Flux 0 or π in the Hubbard model on the distorted diamond chain

Spin-½ electrons move on an infinite one-dimensional lattice with sites A, B and C in each cell. Each cell's bonds, with the far end's cell offset in brackets, are of two types:
  α (strong sides): A–B, C–A(1), with t = 1
  β (weak sides): A–C, B–A(1), with t = 0.8
Coordination numbers are 4 for A, and 2 for B and C.

  H = −Σ_bonds t T_ij + Σ_sites U d_i,

with T_ij = Σ_σ (c†_iσ c_jσ + h.c.), n_i = n_i↑ + n_i↓ and d_i = n_i↑ n_i↓. Here U = 4. In a second model t has the opposite sign on C–A(1), in every cell. Which has the lower ground-state energy per site e, at n = 1/6, 1/3, 2/3, 5/6 and 1 electrons per site?

Bounds are rounded outwards (lower ones down, upper ones up). Gaps come from the printed numbers.

Only the product of signs around a ring matters. The mean diagonal element of the k-th power of the matrix −t_ij sums closed walks of k steps. For k = 2 to 6 it is 164/75, 0, 10.5856, 0 and 2677136/46875 in the first model, and 164/75, 0, 13448/1875, 0 and 1102736/46875 in the second, so rings of four sites tell them apart.

Lower bounds come from Anderson's argument. In a symmetry-averaged state equivalent terms have equal means, so one cell of H − μ Σ n_i has the same mean as any cluster operator h with the same total coefficient for each type of term. That mean is at least the lowest level of h over all particle numbers. The equivalent sites are B ~ C. In the second model the symmetries may change signs of c, so within a type a hopping on a reversed bond counts with a minus sign. The coefficients are optimized on the sites A0 B0 C0 A1, and then on A0 B0 C0 A1 B1 C1 A2, there with T_ij and S_i·S_j allowed on further pairs (S_i the spin at i), in 2 s a point. Sites are named by position, so B1 is site B of cell 1. Upper bounds are from matrix-product states of bond dimension up to 56. The gap between the two is given relative to the energy that the upper bound gains over uncorrelated sites, filled at random so as to minimize just the on-site terms. These have energy 0.

For the first model at n = 2/3, with sites numbered from 1 as listed, the coefficients on four sites, at μ = 0.485, round to
  h = −2(T_12 + T_34)/2 − 1.6(T_13 + T_24)/2 + 4(d_1 + d_4)/2 + 8(d_2 + d_3)/2 − 0.485(n_1 + n_4)/2 − 0.97(n_2 + n_3)/2.
With 0, 1, 2, … electrons the lowest levels are about 0.00, −2.17, −3.874, −3.874, −3.68, −2.05, 0.32, 4.45, 9.09. The proved minimum gives e ≥ [−3.8740 + 0.485 × 2]/3 = −0.9680.

For the second, the coefficients on four sites, at μ = −0.445, round to
  h = −T_12 + T_34 − 0.8 T_13 − 0.8 T_24 + 2 d_1 + 2 d_4 + 4 d_2 + 4 d_3 + 0.222 n_1 + 0.223 n_4 + 0.445 n_2 + 0.445 n_3.
The levels are about 0.00, −0.95, −1.903, −1.904, −1.65, 1.38, 4.61, 9.64, 14.67. The proved minimum gives e ≥ [−1.9037 − 0.445 × 2]/3 ≥ −0.9313. A separate certificate, not shown, has less rounded coefficients, and its own minimum over all particle numbers gives −0.9312.

The table's other lower bounds, including all those on 7 sites, come from separate certificates that are not shown. Unless stated otherwise, what follows uses the better lower bound in each row.
n | model | lower bound, 4 sites | lower bound, 7 sites | upper bound | gap
1/6 | first | −0.4244 | −0.4140 | −0.3984 | 3.9%
1/6 | second | −0.3019 | −0.3019 | −0.3018 | 0.033%
1/3 | first | −0.7797 | −0.7291 | −0.6903 | 5.6%
1/3 | second | −0.6038 | −0.6038 | −0.6036 | 0.033%
2/3 | first | −0.9680 | −0.8571 | −0.8147 | 5.2%
2/3 | second | −0.9312 | −0.8899 | −0.8818 | 0.92%
5/6 | first | −0.8631 | −0.7449 | −0.6901 | 7.9%
5/6 | second | −0.9659 | −0.8026 | −0.7648 | 4.9%
1 | first | −0.7262 | −0.5611 | −0.5314 | 5.6%
1 | second | −0.9357 | −0.6001 | −0.5896 | 1.8%

The second energy minus the first lies, at
  n = 1/6: between −0.3019 + 0.3984 = 0.0965 and −0.3018 + 0.4140 = 0.1122, so the first model is lower.
  n = 1/3: between −0.6038 + 0.6903 = 0.0865 and −0.6036 + 0.7291 = 0.1255, so the first model is lower.
  n = 2/3: between −0.8899 + 0.8147 = −0.0752 and −0.8818 + 0.8571 = −0.0247, so the second model is lower.
  n = 5/6: between −0.8026 + 0.6901 = −0.1125 and −0.7648 + 0.7449 = −0.0199, so the second model is lower.
  n = 1: between −0.6001 + 0.5314 = −0.0687 and −0.5896 + 0.5611 = −0.0285, so the second model is lower.
The 4-site bounds already decide n = 1/6 and 1/3. By continuity the two energies cross between n = 1/3 and 2/3.